Quantum free energy of scalar vibrations on the dual martini lattice with two types of bond at T = 1/10

The infinite dual martini lattice has sites A and B in each cell (r₁,r₂). With a bare letter meaning cell 0, the bonds of type 1 are the translates of A–A(1,0), A–A(0,1), A–B, A–B(−1,0) and A–B(0,−1); those of type 2 are the translates of A–A(1,−1). Each site has one displacement u, with mass 1. Bonds have energy ½κ(u − u′)², with κ = 1 on type 1 and 2 on type 2. With ħ and Boltzmann's constant 1, bound W, the excess of the quantum over the classical free energy per mode.

Bounds are rounded outwards (lower ones down, upper ones up), and the gaps between them come from the printed numbers.

W is the mean of g = T ln(sinh y/y), y = 5√x, over the eigenvalues x = ω² of D, the matrix of force constants. As a sum of T ln(1 + x/ν²) over Matsubara frequencies ν, g(x) has derivatives of alternating sign. The absolute entries of D map the site weights (3, 1) to (60, 12), at most 20 times as much, so x ≤ 20.

Summing the squares in a row of Dᵏ gives the diagonal of D²ᵏ.
At A, D²: 11² + 2×2² + 7×1² = 136; D⁴: 136² + 2×41² + 4×17² + 12² + 2×11² + 6×4² + 2×3² + 5×2² + 8×1² = 23542.
At B, D²: 3² + 3×1² = 12; D⁴: 2×12² + 2×11² + 2×3² + 3×2² + 10×1² = 570; D⁶: 138² + 2×111² + 70² + 2×63² + 2×39² + 38² + 2×17² + 2×15² + 4×11² + 2×9² + 2×8² + 2×5² + 4×4² + 6×3² + 5×2² + 8×1² = 63008.

For k = 0, 1, …, the moments mₖ = ⟨xᵏ⟩ begin 1, 7, 74, 916, 12056, 163722, 2268896, 31910970. The means of (20 − x)xᵏ begin 13, 66, 564, 6264, 77398, 1005544.

A Gauss, Radau or Lobatto rule replaces the spectrum by a few weighted nodes with the same moments up to order K, fixing none, one or both ends of x's range as nodes. The others are the roots of a polynomial that is orthogonal under the weight which vanishes at those ends. The rule integrates a Hermite interpolant of g, whose remainder has one sign, so rules with a node at 0 give lower bounds and the others upper bounds.
K = 1: Lobatto gives (13/20) g(0) + (7/20) g(20), so W ≥ 0.649.
   Gauss gives g(7), so W ≤ 0.996.
K = 2: Radau gives (25/74) g(0) + (49/74) g(74/7), so W ≥ 0.845.
   Radau gives (169/194) g(66/13) + (25/194) g(20) ≈ 0.7101 + 0.2392, so W ≤ 0.950.
K = 3: Lobatto gives (62/235) g(0) + 0.67427 g(94/11) + (13/210) g(20) ≈ 0 + 0.7579 + 0.1149, so W ≥ 0.872.
   Gauss, from the roots of 25x² − 398x + 936, gives 0.59428 g(2.8687) + 0.4057 g(13.05) ≈ 0.3351 + 0.5873, so W ≤ 0.923.
K = 4: Radau, from the roots of 39x² − 692x + 2212, gives (127/1106) g(0) + 0.53354 g(4.182) + 0.35163 g(13.56) ≈ 0 + 0.3845 + 0.5206, so W ≥ 0.905.
   Radau, from the roots of 62x² − 921x + 1986, gives 0.5567 g(2.618) + 0.4281 g(12.24) + (127/8366) g(20) ≈ 0.2954 + 0.5967 + 0.0282, so W ≤ 0.921.
K = 5: Lobatto, from the roots of 7944x² − 131281x + 367898, gives 0.08135 g(0) + 0.5280 g(3.576) + 0.3832 g(12.95) + 0.007457 g(20) ≈ 0 + 0.3440 + 0.5522 + 0.0138, so W ≥ 0.9100.
   Gauss, from the roots of 3048x³ − 76069x² + 522902x − 823176, gives 0.476444 g(2.23694) + 0.2641 g(8.476) + 0.2595 g(14.24) ≈ 0.22741 + 0.29541 + 0.39541, so W ≤ 0.9183.
K = 6: Radau, from the roots of 411588x³ − 11155152x² + 86280401x − 161247910, gives 0.03567 g(0) + 0.49332 g(2.7435) + 0.254635 g(9.82491) + 0.216370 g(14.5343) ≈ 0 + 0.27007 + 0.31135 + 0.33367, so W ≥ 0.9150.
   Radau, from the roots of 1795632x³ − 42005688x² + 266339579x − 395003310, gives 0.450208 g(2.13828) + 0.24651 g(7.4548) + 0.30098 g(13.800) + 0.002306 g(20) ≈ 0.20839 + 0.25501 + 0.45024 + 0.00428, so W ≤ 0.9180.

Gaps are relative to the last row's midpoint, W ≈ 0.917, and some odd K are skipped.
K | W ≥ | W ≤ | gap/W
6 | 0.9150 | 0.9180 | 0.33%
7 | 0.9155 | 0.9174 | 0.21%
8 | 0.9161 | 0.9172 | 0.12%
10 | 0.91647 | 0.91687 | 0.044%
12 | 0.91664 | 0.91680 | 0.017%
14 | 0.916688 | 0.916755 | 0.0073%
16 | 0.916706 | 0.916735 | 0.0032%
18 | 0.916717 | 0.916730 | 0.0014%
20 | 0.9167203 | 0.9167264 | 0.00067%
These rules and 20 exact moments took 0.2 s. The Wigner–Kirkwood series begins 35/12 − 925/36 + 286250/567 − 4709375/378 ≈ −11977, with growing terms. At K = 8, knowing only x ≤ 40 gives W ≤ 0.9173, and having no ceiling W ≤ 0.9174, which multiply the gap by 1.1 and 1.2.

The derivatives of √x and ln x alternate too, so the K = 20 rules put the zero-point energy per mode at 1.22720 ≤ ⟨ω⟩/2 ≤ 1.22757. For the classical free energy T⟨ln(ω/T)⟩ they give only the upper bound 0.3109, since the lower rule has a node at ω = 0.